Lower bounds from smaller clusters, for charges (+4, +3, −3, −3) of masses (1, 1, 1, 1)

Four point charges move in continuous three-dimensional space, with H = Σ pᵢ²/2mᵢ + Σᵢ<ⱼ qᵢqⱼ/rᵢⱼ and ħ = 1. Particles 1 to 4 have charges +4, +3, −3, −3 and masses 1, 1, 1, 1. E is the bottom of the spectrum, at zero total momentum, with identical particles symmetric in space. Labels such as 13 name groups of particles. Bound E by splitting H.

Bounds are rounded outwards (lower ones down, upper ones up). Gaps, and percentages of them, come from the printed numbers.

If H is split into pieces, E is at least the sum of their ground energies. An attraction −g/r with kinetic energy νk²/2, where the momentum k is conjugate to the separation, has the ground energy −g²/(2ν). An isolated pair has ν = 1/mᵢ + 1/mⱼ:
attracting pairs | g | ν | energy alone
13, 14 | 12 | 2 | −36
23, 24 | 9 | 2 | −20.25

Drop the repulsions (12, 34) and divide each particle's kinetic energy equally among its attractions. Rounded down, the pairs get ν₁₃ = ν₁₄ = ν₂₃ = ν₂₄ = 1, so E ≥ −½[2 × 144/1 + 2 × 81/1] = −225.00. Better, particle 1 gives 0.5 to 13 and 0.5 to 14; 2 gives 0.5 to 23 and 0.5 to 24; 3 gives 0.64 to 13 and 0.36 to 23; 4 gives 0.64 to 14 and 0.36 to 24. Then ν₁₃ = ν₁₄ = 1.14; ν₂₃ = ν₂₄ = 0.86, and E ≥ −½[2 × 144/1.14 + 2 × 81/0.86] ≥ −220.51.

At zero total momentum p₁ can be eliminated, and any combination Σcₙpₙ with cⱼ − cᵢ = 1 (and c₁ = 0) is conjugate to the separation of i and j. A semidefinite program picks
k₁₃ = 0.55p₂ + p₃ + 0.36p₄, ν₁₃ = 1.576
k₁₄ = 0.55p₂ + 0.36p₃ + p₄, ν₁₄ = 1.576
k₂₃ = −0.63p₂ + 0.37p₃ − 0.15p₄, ν₂₃ = 1.31
k₂₄ = −0.63p₂ − 0.15p₃ + 0.37p₄, ν₂₄ = 1.31
To three decimals, Σνk² is 1.993p₂² + 1.989p₃² + 1.989p₄² + 1.995p₂·p₃ + 1.995p₂·p₄ + 1.979p₃·p₄, and twice the kinetic energy is 2p₂² + 2p₃² + 2p₄² + 2p₂·p₃ + 2p₂·p₄ + 2p₃·p₄. Unrounded, the latter minus the former is positive semidefinite. So E ≥ −½[2 × 144/1.576 + 2 × 81/1.31] ≥ −153.21.

A triple can also keep part of a repulsion. Each takes a positive part of the kinetic form, which fixes its three ν (rounded here, with their shares of the isolated values; the rest of each is spent in triples that lack that pair). Its energy is at least inf (hφ)/φ for its Hamiltonian h and any φ > 0 (Barta). Here log φ is a polynomial of 255 terms in compactified distances, and Bernstein expansions verify the infimum. With optimized shares:
134: potential −7.08/r₁₃ − 7.08/r₁₄ + 7.38/r₃₄, with ν₁₃ = 1.139 (57%), ν₁₄ = 1.139 (57%), ν₃₄ = 0.185 (9.3%). Its pair 13 alone would have −22.00, and the triple is above −23.716.
234: potential −2.07/r₂₃ − 2.07/r₂₄ + 1.62/r₃₄, with ν₂₃ = 0.4960 (25%), ν₂₄ = 0.4960 (25%), ν₃₄ = 0.0301 (1.5%). Its pair 23 alone would have −4.319, and the triple is above −5.869.
123 (and likewise 124): potential −4.92/r₁₃ − 6.93/r₂₃ + 6/r₁₂, with ν₁₃ = 0.8322 (42%), ν₂₃ = 1.3604 (68%), ν₁₂ = 0.2021 (10%). Its pair 23 alone would have −17.65, and the triple is above −17.817.
So E ≥ −23.716 − 5.869 − 2 × 17.817 ≥ −65.22.

From above, 200 correlated Gaussians give E ≤ −58.67, in ball arithmetic. Relative to that energy:
pieces | E ≥ | gap | seconds
pairs, equal shares | −225.00 | 284% | –
pairs, tuned shares | −220.51 | 276% | –
pairs, mixed momenta | −153.21 | 161% | 0.03
triples | −65.22 | 11% | 110
Thus −65.22 ≤ E ≤ −58.67, from the row for triples. Triples close 93% of the gap that pairs leave.

The rest is uncertified. The triples' own trial energies add up to −64.79, so up to about 6.6% of their gap comes from bounding them, and the rest from the splitting. With the repulsions dropped, the best triples would give about −149. In the Gaussian state the repulsion is 27.1 (12) and 23.0 (34), or 53% of the pairs' gap of 94.54. Each triple's mean in that state exceeds its bound. The last column is the loss, relative to |E|, of the best splitting without that triple and its copies.
triple | mean | excess, over all copies | loss without it
134 | −21.757 | 1.959 | 32%
234 | −4.818 | 1.051 | 2.4%
123 (×2) | −16.052 | 3.530 | 68%

The relaxations' optimal ⟨1/r⟩, beside the Gaussian state's:
pairs | coupling | pairs' optimum | triples' optimum | Gaussians
12 | +12 | dropped | 2.2 | 2.26
13, 14 | −12 | 7.61 | 4.5 | 4.48
23, 24 | −9 | 6.87 | 3.7 | 3.33
34 | +9 | dropped | 2.3 | 2.56